An electron and a repulsive charge in a 120° wedge of a ball with a Neumann wall: local-energy bounds

In effective atomic units, H = −½∇² + 1/r acts in the 3D continuum region r < 10, 0 < φ < 2π/3, with ∂ψ/∂r = 0 at r = 10 and ψ = 0 on the flat part of the boundary. The wave function is regular at r = 0. Bound E, the second level with the angular factor (sin θ)^(3/2) sin(3φ/2), from both sides. Levels are counted within that sector.

Bounds, including intermediate ones, are rounded outwards (lower ones down, upper ones up). Gaps and shortfalls come from the printed numbers.

Since 1/r ≥ 0.1, and the second level without it is at least 0.2193, E ≥ 0.3193.

The angular factor is an eigenfunction of the angular Laplacian with eigenvalue −15/4. Put r = 10x and write the radial function as r^(3/2) f(x). On 0 < x < 1,
  Hf = [−x f″ − 5f′ + 20f]/(200x).
The boundary condition is f′(1) = −(3/2)f(1). Any such f with one simple node and a bounded local energy e = Hf/f is the second eigenfunction of H − e, with eigenvalue 0, so E lies between the extremes of e. The node is put at x = 4/5. For e to stay finite, f needs f′(0) = 4f(0) (the cusp) and f″(4/5) = −(25/4)f′(4/5).

The simplest choice is f = 1712 + 6848x − 28343x² + 28425x³ − 8800x⁴ = (4 − 5x)(428 + 2247x − 4277x² + 1760x³). Then e = (119269 − 141860x + 35200x²)/(85600 + 449400x − 855400x² + 352000x³), which is least near x = 0.77 and greatest at x = 0, so 0.36 ≤ E ≤ 1.40.

Degree 7 allows:
  f = (4 − 5x)(8 + 42x + 46x² − 105x³ − 167x⁴ + 282x⁵ − 100x⁶) = 32 + 128x − 26x² − 650x³ − 143x⁴ + 1963x⁵ − 1810x⁶ + 500x⁷,
  f′ = 128 − 52x − 1950x² − 572x³ + 9815x⁴ − 10860x⁵ + 3500x⁶,
  f″ = −52 − 3900x − 1716x² + 39260x³ − 54300x⁴ + 21000x⁵,
  200x·Hf = 2872x + 13130x² − 8424x³ − 91195x⁴ + 147860x⁵ − 74700x⁶ + 10000x⁷,
  e = (718 + 4180x + 3119x² − 18900x³ + 13340x⁴ − 2000x⁵)/(1600 + 8400x + 9200x² − 21000x³ − 33400x⁴ + 56400x⁵ − 20000x⁶).
Expand both polynomials in x^j(1 − x)^(6 − j):
j | numerator | denominator | ratio
0 | 718 | 1600 | 0.4488
1 | 8488 | 18000 | 0.4716
2 | 34789 | 75200 | 0.4626
3 | 49736 | 131800 | 0.3774
4 | 27924 | 66800 | 0.4180
5 | 5664 | 15000 | 0.3776
6 | 457 | 1200 | 0.3808
The denominators are positive, so f has no other zero and e is a weighted mean of the ratios. Rows 3 and 1, rounded outwards, prove 0.3773 ≤ E ≤ 0.4716.

The next level in the sector is Δ ≈ 0.310 higher. Polynomials that share a numerical solution's node, near x = 0.8075, are fitted to flatten e about its energy. Checked exactly, they give:
degree | lower | upper | gap/Δ | seconds
6 | 0.34 | 0.45 | 0.35 | 0.01
8 | 0.4044 | 0.4089 | 0.015 | 0.02
10 | 0.40599 | 0.40619 | 6.5e-4 | 0.02
12 | 0.4060882 | 0.4060939 | 1.8e-5 | 0.03
15 | 0.406091053 | 0.406091068 | 4.8e-8 | 0.06

At E ≈ 0.4061 the eigenfunction's series begins 1 + 4x − 0.102x² − 15.6x³ − 9.47x⁴ + 23.9x⁵, and f/32 begins 1 + 4x − 0.813x² − 20.3x³ − 4.47x⁴ + 61.3x⁵. The printed f of degree 7 has ⟨r⟩ ≈ 6.115, against 6.160 for the eigenfunction (both uncertified). Its bounds are 0.30 Δ apart, while its mean energy is only 7.0e-4 Δ above E (from unrounded values). With the node held at 4/5, the fit of degree 15 gives only 0.375 ≤ E ≤ 0.415, a gap of 0.13 Δ. The comparison bound falls short of the best upper bound by 0.28 Δ (potential's minimum).

Local-energy bounds on the same level with ∂ψ/∂r = −σψ at r = 10:
σ | lower | upper
0 | 0.40609 | 0.40610
0.1 | 0.41712 | 0.41713
1 | 0.48893 | 0.48894
∞ (ψ = 0) | 0.56176 | 0.56177